Free energy of the spin-½ Heisenberg antiferromagnet on the hyperkagome lattice with two types of bond at T = 5

The infinite hyperkagome lattice has sites A to F in each cell (x,y,z). With a bare letter meaning cell 0, the bonds of type 1 are the translates of A–B(1,0,0), A–D, B–C, B–E, B–F(−1,0,−1), C–D, D–E(0,−1,0) and D–F; those of type 2 are the translates of A–C, A–F(0,0,−1), C–E and E–F(0,1,0). Each site has Pauli matrices σ = (X, Y, Z), and H is the sum of σᵢ·σⱼ over bonds of type 1 and 2 σᵢ·σⱼ over bonds of type 2. Bound f = −T ln tr e^(−H/T) per site.

Bounds are rounded outwards (lower ones down, upper ones up). Gaps and their scale Δ come from the printed numbers, and Δ is rounded up.

Cover the lattice with copies of a tile of N sites. The product of their Gibbs states gives Nf ≤ −T ln tr e^(−H_tile/T) + ⟨cut bonds⟩ (Gibbs–Bogoliubov). For a lower bound, put bonds related by H's symmetries in one class, and divide each coupling in the tile by the share of its class that the tiles keep. H is then the mean of that tiling's symmetric images, and as f is concave in H, Nf is at least the scaled tile's free energy.

The tile 1 = F(0,0,−1), 2 = A, 3 = B, 4 = C, 5 = D, 6 = E has these levels.
total spin 0: −8 − 4√2, −4 − 4√3, −6, −8 + 4√2, −4 + 4√3
total spin 1: −13.378, −10.237, −7.621, −4.070, −3.505, 0 (×2), 3.288, 5.523
total spin 2: the characteristic polynomial has the factor E⁵ − 10E⁴ − 28E³ + 456E² − 720E − 800, and the levels are −6.634, −0.747, 3.321, 6.146, 7.914
total spin 3: 10
With them unrounded, the trace is e^(2.73) + 3e^(2.68) + e^(2.19) + 3e^(2.05) + 3e^(1.52) + … ≈ 162.33, and the cut bonds average zero, so f ≤ −4.2413. Scaling 1–2, 2–4, 4–6 by 4/3 and 3–4, 2–5, 4–5, 3–6 by 2 makes the trace e^(4.08) + 3e^(3.73) + e^(3.31) + 3e^(3.21) + 3e^(2.17) + … ≈ 397.73, so f ≥ −4.9882.

These are the bounds from the tiles found to keep the most squared coupling, with times that leave out that search.
N | bonds kept | f ≥ | f ≤ | time
6 | 7 of 12 | −4.9882 | −4.2413 | 0.03 s
12 | 15 of 24 | −4.8852 | −4.3358 | 2 s

Now order the sites by z, then y, then x, then letter. Give each a shield, a few earlier sites, and let h be its bonds to earlier sites. By strong subadditivity, f is at least the mean over sites of ⟨h⟩ − T[S(site and shield) − S(shield)]. Each term alone is at least −T ln λmax(R), where R is e^(−h/T) traced over the site.
A has the earlier neighbour F(0,0,−1), and R = 2.666. Its shield then grows by E(0,−1,0), A(−1,0,0), F(−1,0,−1), F(1,0,−1).
B has the earlier neighbours A(−1,0,0), F(−1,0,−1), and R has eigenvalues 2.000, 2.377 (×3). Its shield then grows by A, E(0,−1,0), F(0,1,−1).
C has the earlier neighbours B, A, and R has eigenvalues 2.189, 3.038 (×3). Its shield then grows by E(0,−1,0), F(0,1,−1), F(−1,1,−1).
D has the earlier neighbours C, A, E(0,−1,0), and R has eigenvalues 2.139 (×4), 2.725 (×4). Its shield then grows by F(−1,0,0), E(1,−1,0).
E has the earlier neighbours C, B, and R has eigenvalues 2.189, 3.038 (×3). Its shield then grows by F(0,1,−1), F(−1,1,−1), E(−1,0,0).
F has the earlier neighbours D, E(0,−1,0), and R has eigenvalues 2.189, 3.038 (×3). Its shield then grows by F(−1,0,0), E(1,−1,0), F(−1,−1,0).
So −(5/6) ln(2.666 × 2.377 × 3.038 × 2.725 × 3.038 × 3.038) gives f ≥ −5.16. The Markov entropy decomposition instead minimizes that mean over density matrices that agree wherever their images under H's symmetries overlap, with shields grown to k sites. Its gap to the best tiling's f ≤ −4.3358 is given relative to Δ = 1.19, the most that the best lower bound lets f lie below −T ln 2.
k | unknown averages | f ≥ | gap/Δ | time
1 | 9 | −4.6714 | 28% | 0.3 s
2 | 10 | −4.6700 | 28% | 0.3 s
3 | 39 | −4.6510 | 26% | 0.4 s
4 | 130 | −4.6501 | 26% | 1 s
5 | 545 | −4.6501 | 26% | 5 s

These are some uncertified averages in the density matrices that attain those bounds, with a dash where none of them holds the sites.
average | k = 1 | k = 2 | k = 5
⟨XX⟩ on A, B(1,0,0) | −0.132 | −0.131 | −0.120
⟨XX⟩ on A, C | −0.432 | −0.433 | −0.442
⟨ZZ⟩ on A, E(0,−1,0) | 0.129 | 0.016 | 0.011
⟨ZZ⟩ on F(0,0,−1), E(0,−1,0) | – | −0.027 | −0.004
⟨ZZ⟩ on B, A | 0.186 | 0.185 | 0.041
⟨ZZ⟩ on C, E(0,−1,0) | 0.129 | 0.211 | 0.012

For comparison, the high-temperature series −T ln 2 − 6T⁻¹ − (8/3)T⁻² + (97/3)T⁻³ is no bound. It is set beside the bounds on f here.
T | k = 4 ≥ | tiles ≤ | series
20 | −14.168 | −14.093 | −14.166
10 | −7.543 | −7.393 | −7.526
5 | −4.651 | −4.335 | −4.514
5/2 | −3.777 | −3.120 | −2.490
5/4 | −3.745 | −2.674 | 9.182